Classical Heisenberg spins on the two-sublattice bcc lattice, with J₁, J₂ and J₂′

The infinite two-sublattice bcc lattice consists of the integer points (x, y, z) with all three coordinates even (type A) or all odd (type B), with metric R² = x² + y² + z². Each site has a classical unit vector S in three dimensions, and H = Σ J Sᵢ·Sⱼ, counting each pair once, with couplings labelled by symmetry class.

class | R² | example | pairs per site
1 | 3 | (0,0,0) to (1,1,1), A–B | 4
2 | 4 | (0,0,0) to (2,0,0), A–A | 3/2
2′ | 4 | (−1,1,1) to (1,1,1), B–B | 3/2

Bound the ground-state energy per site, E₀, for (J₁, J₂, J₂′) = (−20, 13, −8), (4, 3, 2), (6, −1, 2) and (4, 1, 4).

Decimal bounds are rounded outwards (lower ones down, upper ones up). Gaps come from the printed bounds.

The Luttinger–Tisza method relaxes |S| = 1 on every site to ⟨|S|²⟩ = 1 on average. The energy is then a quadratic form in Fourier modes, so E₀ ≥ min λ(k), where λ is the lowest eigenvalue of Λ = ½ Σ J e^(ik·r), summed over the separations r from one sublattice to another. Here k·r = ux + vy + wz, and the sublattices are those of (0,0,0) and (1,1,1). The nonzero upper entries are
Λ₁₁ = J₂(cos 2u + cos 2v + cos 2w)
Λ₁₂ = 4J₁ cos u cos v cos w
Λ₂₂ = J₂′(cos 2u + cos 2v + cos 2w)

Symmetric points of the zone, with some exact eigenvalues, are:
k₁ = (0°, 0°, 0°)
k₂ = (90°, 0°, 0°): J₂, J₂′
k₃ = (90°, 90°, 0°): −J₂′, −J₂
k₄ = (90°, 90°, 90°): −3J₂′, −3J₂

For (−20, 13, −8), in terms of each class's mean C = ⟨Sᵢ·Sⱼ⟩, the energy per site is E = −80C₁ + (39/2)C₂ − 12C₂′ ≥ −223/2. A squared sum of the spins a, b, c, … of a cluster is never negative, and averaging it over the cluster's symmetry images constrains these means. Brackets give the classes of its pairs. Elaborate squares can do better than simple ones, but are listed only where they match the best bound from λ.
On the triangle a (0,0,0), b (2,0,0), c (1,1,1) [ac, bc in class 1; ab in 2], ⟨|a + b − 2c|²⟩ = 6 − 8C₁ + 2C₂, so L₁ = 3 − 4C₁ + C₂ ≥ 0. So E + 145/2 = (39/2)L₁ + 2(1 − C₁) + 12(1 − C₂′) ≥ 0.
In floating point, λ = −78.4782, −8, −13, −39 at the symmetric points. The least found is −78.4782, at k₁. That is weaker than the bound so far. The eigenvector at (0°, 0°, 0°) would need |S|² = (0.63, 1.37) on the sublattices.
Lyons and Kaplan fix ⟨|S|²⟩ on each type of site, so a shift of Λ’s diagonal that sums to zero costs unit spins nothing. Adding −63/2 on A and 63/2 on B lifts the least λ to −145/2, at k₁.
Collinear spins at azimuth k·r + φ on the site at r (one φ for each sublattice), with k = (0°, 0°, 0°), φ = (0°, 0°), all at polar angle 90° (as whenever none is given), have C = (1, 1, 1) and E = −145/2. So E₀ = −145/2. Relative to the size of the upper bound, the gaps were 54% (bonds) and 0 (squares).

For (4, 3, 2), E = 16C₁ + (9/2)C₂ + 3C₂′ ≥ −47/2.
On the sites of L₁, L₂ = ⟨|a + b + c|²⟩ = 3 + 4C₁ + 2C₂ ≥ 0.
On the tetrahedron a (0,0,0), b (2,0,0), c (1,−1,1), d (1,1,1) [ac, ad, bc, bd in 1; ab in 2; cd in 2′], ⟨|a + b + c + d|²⟩ = 4 + 8C₁ + 2C₂ + 2C₂′, so L₃ = 2 + 4C₁ + C₂ + C₂′ ≥ 0. So E + 9 = (1/2)L₂ + (7/2)L₃ + (1/2)(1 − C₂′) ≥ 0.
Here λ = −8.5702, 2, −3, −9 at the symmetric points. The least found is −9, at k₄. The eigenvector at (90°, 90°, 90°) would need |S|² = (2, 0) on the sublattices.
Adding 7/18 on A and −7/18 on B lifts the least λ to −8.6111, at k₁ and k₄. A grid of N steps along each reciprocal period misses at most B(2π/N)²/8, where B sums bounds on Λ's second derivatives in those phases. With B = 21, the grid N = 8192 (refined only where needed, in interval arithmetic) has the least λ = −8.6111, and so proves E₀ ≥ −8.6112, in 0.1 s.
Collinear spins with k = (0°, 0°, 0°), φ = (0°, 180°) have C = (−1, 1, 1) and E = −17/2. Coplanar spins with k = (−90°, −90°, 90°), φ = (180°, 180°) and polar angles (27.3°, 180°) have C = (−0.88862, 0.57928, 1) and E ≤ −8.6111. So −8.6112 ≤ E₀ ≤ −8.6111. The gaps were 173% (bonds), 4.5% (squares) and 0.0012% (Lyons–Kaplan, all from the grid and rounding).

For (6, −1, 2), E = 24C₁ − (3/2)C₂ + 3C₂′ ≥ −57/2. Better, E + 45/2 = 3L₃ + 12(1 + C₁) + (9/2)(1 − C₂) ≥ 0.
Here λ = −22.9182, −1, −2, −6 at the symmetric points. The least found is −22.9182, at k₁. That is weaker than the bound so far. The eigenvector at (0°, 0°, 0°) would need |S|² = (1.18, 0.82) on the sublattices.
Adding 9/2 on A and −9/2 on B lifts the least λ to −45/2, at k₁.
Collinear spins with k = (0°, 0°, 0°), φ = (0°, 180°) have C = (−1, 1, 1) and E = −45/2. So E₀ = −45/2. The gaps were 27% (bonds) and 0 (squares).

For (4, 1, 4), E = 16C₁ + (3/2)C₂ + 6C₂′ ≥ −47/2.
On (0,0,0), (−1,1,1), (1,1,1) [ab, ac in 1; bc in 2′], L₄ = ⟨|a + b + c|²⟩ = 3 + 4C₁ + 2C₂′ ≥ 0. So E + 21/2 = 2L₃ + 2L₄ + (1/2)(1 − C₂) ≥ 0.
Here λ = −9.1208, 1, −4, −12 at the symmetric points. The least found is −12, at k₄. That is weaker than the bound so far. The eigenvector at (90°, 90°, 90°) would need |S|² = (0, 2) on the sublattices.
Adding −13/6 on A and 13/6 on B lifts the least λ to −59/6, at k₁ and k₄. With B = 24, the grid N = 8192 has the least λ = −59/6, and so proves E₀ ≥ −9.8334, in 0.1 s.
Collinear spins with k = (0°, 0°, 0°), φ = (0°, 180°) have C = (−1, 1, 1) and E = −17/2. Coplanar spins with k = (90°, 90°, −90°), φ = (0°, 0°) and polar angles (180°, 48.2°) have C = (−0.66653, 1, −0.11147) and E ≤ −9.8333. So −9.8334 ≤ E₀ ≤ −9.8333. The gaps were 139% (bonds), 6.8% (squares) and 0.0010% (Lyons–Kaplan, all from the grid and rounding).